12 repelling beads joined by 12 springs

Classical beads a to l move in a plane. Each of the springs ab, bc, bk, cd, ce, ef, fg, gh, gl, hi, hj, jk has the energy r²/2, and each of the 66 pairs of beads adds −ln r, r being their distance. Springs can cross. Enclose the lowest energy E₀.

Bounds are rounded outwards (lower ones down, upper ones up), the best c down, and energies in other dimensions up. Gaps come from the printed bounds.

For any w > 0, −ln r ≥ m(w) − wr²/2 with m = (1 + ln w)/2, and equality at w = 1/r². Giving each pair a weight w leaves Σ m(w) plus a quadratic form in the positions, with the matrix Ω = L − L(w), where L is the springs' graph Laplacian and L(w) that of the weights. So Ω ⪰ 0 proves E₀ ≥ Σ m(w).

Equal weights. The degrees are 1, 3, 3, 1, 2, 2, 3, 3, 1, 2, 2, 1, and det(λ − L) = λ(λ − 1)²(λ − 2)(λ − 3)(λ² − 4λ + 1)(λ² − 5λ + 2)(λ³ − 8λ² + 17λ − 8). Its lowest nonzero root, 0.2679, must cover the eigenvalue 12w of L(w), so w = 0.02232 (rounded down) and E₀ ≥ −92.48.

Paths. There are 12, 16, 18, 12, 6, 2 pairs at graph distances D = 1, 2, 3, 4, 5, 6. Try w = c/D². By Cauchy–Schwarz a pair's r² is at most D times the sum of r² along a shortest path, so it loads each spring there by c/D, shared equally among such paths. The loads, divided by c, are
bc gh: 1 + 4/2 + 6/3 + 4/4 + 2/5 + 1/6 = 6.5667
bk ce fg hj: 1 + 3/2 + 5/3 + 5/4 + 3/5 + 1/6 = 6.1833
ef jk: 1 + 2/2 + 5/3 + 6/4 + 3/5 + 1/6 = 5.9333
ab cd gl hi: 1 + 2/2 + 3/3 + 2/4 + 2/5 + 1/6 = 4.0667
Loads up to 1 keep Ω ⪰ 0, so c ≈ 0.1523. The unrounded c gives m ≈ −0.4410, −1.1342, −1.5396, −1.8273, −2.0504, −2.2328 and E₀ ≥ −89.85. Testing Ω directly allows c = 0.2177, for −78.06.

Free weights. E is convex in the Gram matrix of the beads, so its minimum in 11 dimensions is easy to find, and its unrounded distances give the best w, here rounded down.
pairs | D | r | w | m
ab cd gl hi | 1 | 1.868 | 0.286 | −0.12588
bc gh | 1 | 2.598 | 0.148 | −0.45527
bk ce fg hj | 1 | 2.540 | 0.155 | −0.43217
ef jk | 1 | 2.523 | 0.157 | −0.42575
ac bd gi hl | 2 | 3.949 | 0.0641 | −0.87366
ak de fl ij | 2 | 3.853 | 0.0673 | −0.84930
be ck fh gj | 2 | 4.343 | 0.053 | −0.96873
bj cf eg hk | 2 | 4.939 | 0.0409 | −1.09831
ad il | 3 | 4.659 | 0.046 | −1.03956
ae dk fi jl | 3 | 6.092 | 0.0269 | −1.30781
aj df el ik | 3 | 6.376 | 0.0245 | −1.35454
bf cj eh gk | 3 | 6.067 | 0.0271 | −1.30411
bh cg | 3 | 7.112 | 0.0197 | −1.46357
ek fj | 3 | 4.778 | 0.0438 | −1.06406
af dj ei kl | 4 | 7.932 | 0.0158 | −1.57387
ah bi cl dg | 4 | 8.731 | 0.0131 | −1.66757
bg ch | 4 | 7.571 | 0.0174 | −1.52564
ej fk | 4 | 5.403 | 0.0342 | −1.18776
ag bl ci dh | 5 | 9.399 | 0.0113 | −1.74148
ai dl | 5 | 10.228 | 0.00955 | −1.82561
al di | 6 | 11.240 | 0.00791 | −1.91981
Ω has the diagonal 0.428, 2.164, 2.164, 0.428, 1.355, 1.355, 2.164, 2.164, 0.428, 1.355, 1.355, 0.428, and exact elimination finds only the positive pivots 0.428, 0.972, 1.58, 0.165, 0.588, 0.400, 0.788, 1.62, 0.131, 0.02, 0.0008. So E₀ ≥ −75.004. Weights of 14 digits (0.02 s) give −74.945545, and with the best of 150 descents in 2D,
−74.945545 ≤ E₀ ≤ −74.945544.

Relative to the spring energy, which the virial theorem fixes at 33, the gap is 53% with equal weights, 45% with paths, 9.4% with the best c and under 0.0001% with free weights. The relaxed optimum spans 2 dimensions (numerically), with Σx² = 162, 51.3 along its principal axes. In 1D the best found is −52.938.